Frustrating spins 1 on a 7-site fragment of the face-centred cubic lattice

All 7 sites have spin s = 1. H = Σ J Sᵢ·Sⱼ over 11 bonds:
J = 1 on 1–2, 2–3, 2–5, 3–4, 3–6, 5–6, 5–7
J = x on 2–6, 3–5, 4–6, 6–7
As x rises from 0, bound the first point x* at which the ground state's total spin changes.

Bounds are rounded outwards (lower ones down, upper ones up), and the intercepts and slopes of the states' lines are rounded up. Percentages come from the printed bounds.

Write H = A + xB. For x ≤ 0, Lieb–Mattis applies to the sublattices {1,3,5} and {2,4,6,7}, of spins 3×1 = 3 and 4×1 = 4, so S = 1. Let E be the lowest energy with S = 1, and F that of the other 7 sectors. Certified diagonalization (<0.1 s) gives, at x = 0:
S | multiplets | energy ≥ | slope ⟨B⟩ ≤
0 | 36 | −8.645 | 2.514
1 | 91 | −9.285 | 3.651
2 | 105 | −8.701 | 3.611
3 | 84 | −7.472 | 3.680
4 | 49 | −5.216 | 3.695
The 3 sectors left out have energy ≥ −2.088.

Split B into solvable pieces, with S(…) summing spins:
  S₆·S(2,4,7) ≥ −1×(3 + 1) = −4
  S₃·S₅ ≥ −1×(1 + 1) = −2
So B ≥ −4 − 2 = −6. By Weyl, F ≥ −8.701 − 6x while E's state at x = 0 gives E ≤ −9.284 + 3.651x, so x* ≥ 0.583/9.651 ≥ 0.0604.

E and F are concave, so they lie above their chords and below their states' lines ⟨A⟩ + x⟨B⟩. The spin holds while one of E's lines is under F's chords, and has changed once one of F's lines is under E's chords. A coarse scan first finds the spin changed at x = 0.5, so start there.
x = 0.5: E ≥ −7.57 with line −9.067 + 2.997x, and F ≥ −7.615 (S = 0) with line −7.42 − 0.388x.
  −9.067 + 2.997x minus F's chord is −0.366 at 0 and 0.0465 at 0.5, so x* ≥ 0.5×0.366/0.4125 ≥ 0.443.
  −7.42 − 0.388x minus E's chord is 1.865 at 0 and −0.044 at 0.5, so x* ≤ 0.5×1.865/1.909 ≤ 0.489.
x = 0.47: E ≥ −7.662 with line −9.119 + 3.104x, and F ≥ −7.618 (S = 0) with line −8.309 + 1.474x.
  [0, 0.47] is safe: at worst, at 0.47, −7.660 < −7.618.
  −9.119 + 3.104x minus F's chord is −0.04212 at 0.47 and 0.048 at 0.5, so x* ≥ 0.47 + 0.03×0.04212/0.09012 ≥ 0.4840.
  −7.42 − 0.388x minus E's chord is 0.05964 at 0.47 and −0.044 at 0.5, so x* ≤ 0.47 + 0.03×0.05964/0.10364 ≤ 0.4873.
x = 0.489: E ≥ −7.6029 with line −9.0893 + 3.0398x, and F ≥ −7.6103 (S = 0) with line −7.4268 − 0.3751x.
  −9.0893 + 3.0398x minus F's chord is −0.042594 at 0.47 and 0.0074622 at 0.489, so x* ≥ 0.47 + 0.019×0.042594/0.0500562 ≥ 0.4861.
  −7.4268 − 0.3751x minus E's chord is 0.058903 at 0.47 and −0.0073239 at 0.489, so x* ≤ 0.47 + 0.019×0.058903/0.0662269 ≤ 0.4869.

So 0.4861 ≤ x* ≤ 0.4869. The width is 0.16% of the lower end, and Weyl's bound reached 12% of that end. To first order in x, S = 0 would cross at (−8.645 + 9.285)/(3.651 − 2.514) ≈ 0.563. Classical spins start to cant near 0.423. Further diagonalization finds a ground state with S = 0 at x = 0.488, 0.5, 1, 1.5 and 2; S = 1 at x = 3, 5 and 10.